Contact forces on a line: energy bounds for AABBC with masses 3 : 6 : 1

Particles on a continuous line, at zero total momentum, have H = Σpᵢ²/2mᵢ − Σgᵢⱼ δ(xᵢ − xⱼ), with ħ = 1, masses m_A = 3, m_B = 6 and m_C = 1, and couplings g_AA = 0, g_AB = 1, g_AC = 3, g_BB = 1 and g_BC = 2. Like particles are bosons. Bound the bottom E of the spectrum of AABBC, and test its stability.

Bounds given as decimals are rounded outwards (lower ones down, upper ones up), and decimal values of ε down. Percentages come from the printed numbers.

Pairs. If the kinetic energy is shared out as Σaᵢⱼpᵢⱼ², with pᵢⱼ conjugate to xᵢ − xⱼ, each attractive pair contributes at least −g²/4a. With μ the reduced mass, the naive a = 1/(8μ) drops the pairs' overall motion, and Hall and Post's a = (mᵢ + mⱼ)/(2μΣm) does not. Their optimized version also mixes spectators' momenta into each pᵢⱼ (particles are numbered alphabetically). Percentages are gaps to the best upper bound, relative to its size.
The attractive pairs AB, AC, BB and BC get a = (1/16, 1/6, 1/24, 7/48) and E ≥ 4 × (−4) + 2 × (−27/2) − 6 + 2 × (−48/7) = −439/7 (111%), or a = (9/76, 8/57, 2/19, 49/228) and E ≥ 4 × (−19/9) + 2 × (−513/32) − 19/8 + 2 × (−228/49) ≥ −52.19 (76%). With p₁₃ = (p₁ − p₃)/2 − (33/188)p₂ − (13/94)p₄ − (4/47)p₅, p₁₅ = (p₁ − p₅)/2 + (3/260)p₂ + (1/13)(p₃ + p₄), p₃₄ = (p₃ − p₄)/2 and p₃₅ = (p₃ − p₅)/2 + (3/19)(p₁ + p₂) + (23/114)p₄, the shares can be a = (0.095238, 0.33405, 0.080162, 0.20609), rounded down, and E ≥ −36.80 (24%).

Orderings. Cut space into the orderings of the particles, and split each contact's g into shares y and y′ for the two orderings that meet there. In one ordering, give the particles numbers u that step up by y from left to right. Completing the squares |∂ᵢΨ + 2mᵢuᵢΨ|², with Σmu shifted to 0, absorbs those shares and leaves the energy ε = −2[Σmu² − (Σmu)²/Σm], so E ≥ min ε. One choice is y = g/2. Another is Barta's, 2mᵢuᵢ = −∂ᵢ ln ψ for ψ = exp(−Σκᵢⱼ|xᵢ − xⱼ|) with κ = μg, and then ε is ψ's local energy. Mirror images are counted together.
Here κ = 0 (AA), 2 (AB), 9/4 (AC), 3 (BB) and 12/7 (BC).
ordering | ε for y = g/2 | 2mu from ψ | its ε
AABBC | −195/19 | −25/4, −25/4, −5/7, 37/7, 111/14 | −46.83
AABCB | −807/19 | −25/4, −25/4, −5/7, 9/2, 61/7 | −29.52
AACBB | −1182/19 | −25/4, −25/4, 15/14, 19/7, 61/7 | −20.54
ABABC | −309/19 | −25/4, −33/7, −9/4, 37/7, 111/14 | −42.97
ABACB | −1461/19 | −25/4, −33/7, −9/4, 9/2, 61/7 | −25.66
ABBAC | −339/19 | −25/4, −33/7, 9/7, 7/4, 111/14 | −40.45
ABBCA | −909/19 | −25/4, −33/7, 9/7, 24/7, 25/4 | −20.89
ABCAB | −1581/19 | −25/4, −33/7, 0, 9/4, 61/7 | −15.54
ABCBA | −51 | −25/4, −33/7, 0, 33/7, 25/4 | −16.73
ACABB | −1392/19 | −25/4, −24/7, −7/4, 19/7, 61/7 | −19.85
ACBAB | −1005/19 | −25/4, −24/7, −9/7, 9/4, 61/7 | −19.70
BAABC | −195/19 | −61/7, −9/4, −9/4, 37/7, 111/14 | −41.78
BAACB | −1203/19 | −61/7, −9/4, −9/4, 9/2, 61/7 | −24.47
BABAC | −405/19 | −61/7, −9/4, 9/7, 7/4, 111/14 | −39.26
BACAB | −123 | −61/7, −9/4, 0, 9/4, 61/7 | −14.35
BBAAC | −258/19 | −61/7, −19/7, 7/4, 7/4, 111/14 | −39.40
Halving is limited by BACAB, where u = (0, 1/2, 2, 7/2, 4) and E ≥ −2[275/2 − 38²/19] = −123 (314%). Barta's choice is limited by AABBC, and gives E ≥ −46.83 (58%).

Best shares. Maximizing min ε, with y + y′ ≥ g at each contact, is a convex problem, whose solution is rounded here. The last column compares its multipliers with the orderings' probabilities in the best one-term trial state, each rounded so that they add up to 1.
ordering | y | ε | probability
AABBC | 0, 0.81, 0.5, 2.64 | −30.42 | 0.093 / 0.072
AABCB | 0, 0.9, 1.77, −0.64 | −30.27 | 0.049 / 0.049
AACBB | 0, 1.43, 0.23, 0.5 | −30.74 | 0.048 / 0.053
ABABC | 0.57, 0.19, 0.68, 2.7 | −30.58 | 0.092 / 0.078
ABACB | 0.63, 0.1, 2.13, −0.7 | −30.33 | 0.048 / 0.053
ABBAC | 0.61, 0.5, 0.32, 2.84 | −30.47 | 0.119 / 0.101
ABBCA | 0.71, 0.5, 1.41, 0.16 | −30.53 | 0.082 / 0.095
ABCAB | 0.73, 0.49, 0.87, 0.24 | −30.39 | 0.046 / 0.058
ABCBA | 0.76, 0.59, 0.59, 0.76 | −30.23 | 0.033 / 0.040
ACABB | −0.04, 1.57, 0.4, 0.5 | −30.34 | 0.057 / 0.069
ACBAB | 0.04, 1.51, 0.6, 0.29 | −30.54 | 0.058 / 0.069
BAABC | 0.43, 0, 0.74, 2.76 | −30.27 | 0.062 / 0.057
BAACB | 0.37, 0, 2.27, −0.76 | −30.58 | 0.032 / 0.039
BABAC | 0.39, 0.47, 0.26, 2.96 | −30.65 | 0.083 / 0.073
BACAB | 0.27, 0.73, 0.73, 0.27 | −30.40 | 0.016 / 0.021
BBAAC | 0.5, 0.53, 0, 3.04 | −30.39 | 0.082 / 0.073
So E ≥ −30.74, and with six decimals in y, E ≥ −30.46 (2.6%, 0.1 s).

Upper bounds. The state exp(−Σ c × gap between neighbours) is continuous if each rate c depends only on the two groups that the gap separates, and an ordering then has weight Π1/c, as does its mirror image.
Barta's ψ has c = 25/4 (A|ABBC), 61/7 (B|AABC), 111/14 (C|AABB), 25/2 (AA|BBC), 307/28 (AB|ABC), 271/28 (AC|ABB), 80/7 (BB|AAC) and 185/14 (BC|AAB), and the weighted mean of its unrounded ε gives E ≤ −28.63. Rates (7.2, 9.9, 6.8, 13, 12, 10, 12, 13) give −29.46, and a sum of six such terms gives −29.69 (12 s).

Result. The same method bounds the fragments, whose energies are the break-up thresholds. For the whole cluster, −30.46 ≤ E ≤ −29.69. The thresholds obey E(ABBC) ≥ −17.90, E(AABC) ≥ −16.42, E(AAC) + E(BB) ≥ −9.63 and E(ABC) + E(AB) ≥ −9.35, and the rest are no lower than the last, so AABBC is stable by at least 11.